Order of two Bloch levels at Γ in a tetragonal lattice with space group P4/n

A particle in the infinite continuum has H = −∇² + V, with

V = −3 C₁ + 2.5 C₂
C₁ = sin x sin y cos z
C₂ = sin(2x + y) sin z + sin(x − 2y) sin z

The coordinates are the phases bᵢ·r of the cell's reciprocal basis, so ∇² = ∂x² + ∂y² + 1.5∂z², with energies in units of ħ²b₁²/2m. Reciprocal vectors G = (h, j, l) have integer entries, and |G|² = h² + j² + 1.5l².

At Bloch vector k = (0, 0, 0), sector A is even under (x, y, z) → (−y + π, x, z), and odd under (−x, −y, −z). Sector B is odd under (−x, −y, −z) and (−y + π, x, z). Bound their lowest levels, E_A and E_B, and Δ = E_B − E_A.

Bounds are rounded outwards (lower ones down, upper ones up), and each term in a sum's upper bound is rounded up. Percentages, and bounds on Δ for this V, come from the printed numbers.

Term by term V ≥ −(3×1 + 2.5×2) = −8, and subdividing the cell proves V ≥ v = −5.84.

Sector A has symmetrized waves of kinetic energy 1, 1.5, 2.5, …, of which eight are needed.

function | kinetic energy t | mean square
f₁ = sin x + sin y | 1 | 1
f₂ = sin x cos z + sin y cos z | 2.5 | 1/2
f₃ = sin x sin y sin z | 3.5 | 1/8
f₄ = cos 2x sin z + cos 2y sin z | 5.5 | 1/2
f₅ = sin(2x + y) cos z + sin(x − 2y) cos z | 6.5 | 1/2
f₆ = sin(2x − y) cos z − sin(x + 2y) cos z | 6.5 | 1/2
f₇ = cos 2x cos 2y sin z | 9.5 | 1/8
f₈ = cos(3x + y) sin z − cos(x − 3y) sin z | 11.5 | 1/2

C₁f₁ = (1/2) f₂ − (1/4) f₅ + (1/4) f₆
C₂f₁ = −f₃ + (1/2) f₄ − f₇ − (1/2) f₈
Vf₁ = −1.5 f₂ − 2.5 f₃ + 1.25 f₄ + 0.75 f₅ − 0.75 f₆ − 2.5 f₇ − 1.25 f₈

So f₁ has energy θ = 1, and squared couplings (after normalization) w₂ = 1.5²/2 = 1.125, w₃ = 2.5²/8 = 0.78125, w₄ = 1.25²/2 = 0.78125, w₅ = 0.75²/2 = 0.28125, w₆ = 0.75²/2 = 0.28125, w₇ = 2.5²/8 = 0.78125 and w₈ = 1.25²/2 = 0.78125. W = V − v is nonnegative with mean 5.84 in f₁, so Cauchy–Schwarz gives W ≥ |Wf₁⟩⟨Wf₁|/⟨f₁, Wf₁⟩ (Aronszajn). This rank-one term lifts the lowest level of −∇² + v from −4.84 to at least E, for any E between that and the next level, −4.34, at which Σ w/(t + v − E) ≤ 5.84²/(E + 4.84) − 5.84. At E = −4.35 the left side is 1.125/1.01 + 0.78125/2.01 + 0.78125/4.01 + 0.5625/5.01 + 0.78125/8.01 + 0.78125/10.01 ≤ 1.114 + 0.389 + 0.195 + 0.113 + 0.098 + 0.079 = 1.988 and the right is at least 63.763, so E_A ≥ −4.35. V averages 0 in f₂, so f₁ + u f₂ has energy (1 − 1.5 u + 1.25 u²)/(1 + 0.5 u²), and u = 0.73 gives E_A ≤ 0.46.

Sector B starts at t = 1, 2.5, 3.5, …, of which eight are needed.

function | t | mean square
g₁ = sin x − sin y | 1 | 1
g₂ = sin x cos z − sin y cos z | 2.5 | 1/2
g₃ = cos x cos y sin z | 3.5 | 1/8
g₄ = cos 2x sin z − cos 2y sin z | 5.5 | 1/2
g₅ = sin(2x + y) cos z − sin(x − 2y) cos z | 6.5 | 1/2
g₆ = sin(2x − y) cos z + sin(x + 2y) cos z | 6.5 | 1/2
g₇ = sin 2x sin 2y sin z | 9.5 | 1/8
g₈ = cos(3x + y) sin z + cos(x − 3y) sin z | 11.5 | 1/2

C₁g₁ = −(1/2) g₂ − (1/4) g₅ + (1/4) g₆
C₂g₁ = g₃ − (1/2) g₄ − g₇ − (1/2) g₈
Vg₁ = 1.5 g₂ + 2.5 g₃ − 1.25 g₄ + 0.75 g₅ − 0.75 g₆ − 2.5 g₇ − 1.25 g₈

Here θ = 1, and w₂ = 1.5²/2 = 1.125, w₃ = 2.5²/8 = 0.78125, w₄ = 1.25²/2 = 0.78125, w₅ = 0.75²/2 = 0.28125, w₆ = 0.75²/2 = 0.28125, w₇ = 2.5²/8 = 0.78125 and w₈ = 1.25²/2 = 0.78125. Now W has mean 5.84, and E = −3.41 lies between −4.84 and −3.34. The sum is 1.125/0.07 + 0.78125/1.07 + 0.78125/3.07 + 0.5625/4.07 + 0.78125/7.07 + 0.78125/9.07 ≤ 16.072 + 0.731 + 0.255 + 0.139 + 0.111 + 0.087 = 17.395, against 5.84²/1.43 − 5.84 ≥ 18.01, so E_B ≥ −3.41. V averages 0 in g₂, so g₁ + u g₂ has energy (1 + 1.5 u + 1.25 u²)/(1 + 0.5 u²), and u = −0.73 gives E_B ≤ 0.46.

So far −3.87 ≤ Δ ≤ 4.81, which leaves the order open. Now let P project on a sector's n functions of least kinetic energy, listed above or not. Ritz's upper bound ignores the rest. Schur's lower bound keeps the couplings to them, but lowers V to −5.84 among them. Aronszajn's lowers W = V + 5.84 ≥ 0 to WP(PWP)⁻¹PW, and also bounds the second level, which Temple's inequality needs.

sector | n | Ritz (upper) | Schur | Aronszajn | Temple | (upper − best lower)/splitting | time
A | 1 | 1.00 | −4.35 | −4.35 | no bound | 3779% | 2 ms
A | 3 | 0.46 | −2.64 | −2.46 | no bound | 2063% | 2 ms
A | 7 | 0.07 | −0.75 | −0.63 | −113.27 | 495% | 2 ms
A | 16 | −0.16 | −0.33 | −0.32 | −2.45 | 113% | 3 ms
A | 39 | −0.2532 | −0.2616 | −0.2612 | −0.4378 | 5.7% | 6 ms
A | 88 | −0.25948 | −0.25965 | −0.25964 | −0.26589 | 0.11% | 13 ms
A | 195 | −0.25961978 | −0.25962024 | −0.25962023 | −0.25965326 | 0.00032% | 51 ms
B | 1 | 1.00 | −3.67 | −3.41 | no bound | 3115% | 2 ms
B | 3 | 0.26 | −1.21 | −1.03 | no bound | 911% | 2 ms
B | 8 | 0.07 | −0.31 | −0.28 | −2.77 | 247% | 2 ms
B | 18 | −0.084 | −0.139 | −0.135 | −0.329 | 36% | 3 ms
B | 42 | −0.1156 | −0.1188 | −0.1187 | −0.1437 | 2.2% | 5 ms
B | 94 | −0.118027 | −0.118070 | −0.118069 | −0.118715 | 0.030% | 18 ms
B | 209 | −0.11806348 | −0.11806358 | −0.11806358 | −0.11806599 | 7.1×10⁻⁵% | 70 ms

Hence 0.14155620 ≤ Δ ≤ 0.14155675, and A is lower. Among all the levels at this k (uncertified), E_A is band 2 and E_B is band 3.

First-order perturbation theory gives Δ = 0, missing the splitting. Second order gives 1 − 1.125/1.5 − 0.78125/2.5 − 0.78125/4.5 − 0.5625/5.5 − 0.78125/8.5 − 0.78125/10.5 ≈ −0.505 for A, which is provably too low, by about 173% of |Δ|. For B it gives 1 − 1.125/1.5 − 0.78125/2.5 − 0.78125/4.5 − 0.5625/5.5 − 0.78125/8.5 − 0.78125/10.5 ≈ −0.505, which is provably too low, by about 273% of |Δ|.

With λV in place of V, second order predicts Δ ≈ 0 at every λ.

λ | certified Δ
−1 | [0.141, 0.142]
0.25 | [0.00112, 0.00113]
0.5 | [0.0147, 0.0148]
1 | [0.141, 0.142]
2 | [0.798, 0.799]
4 | [2.50, 2.51]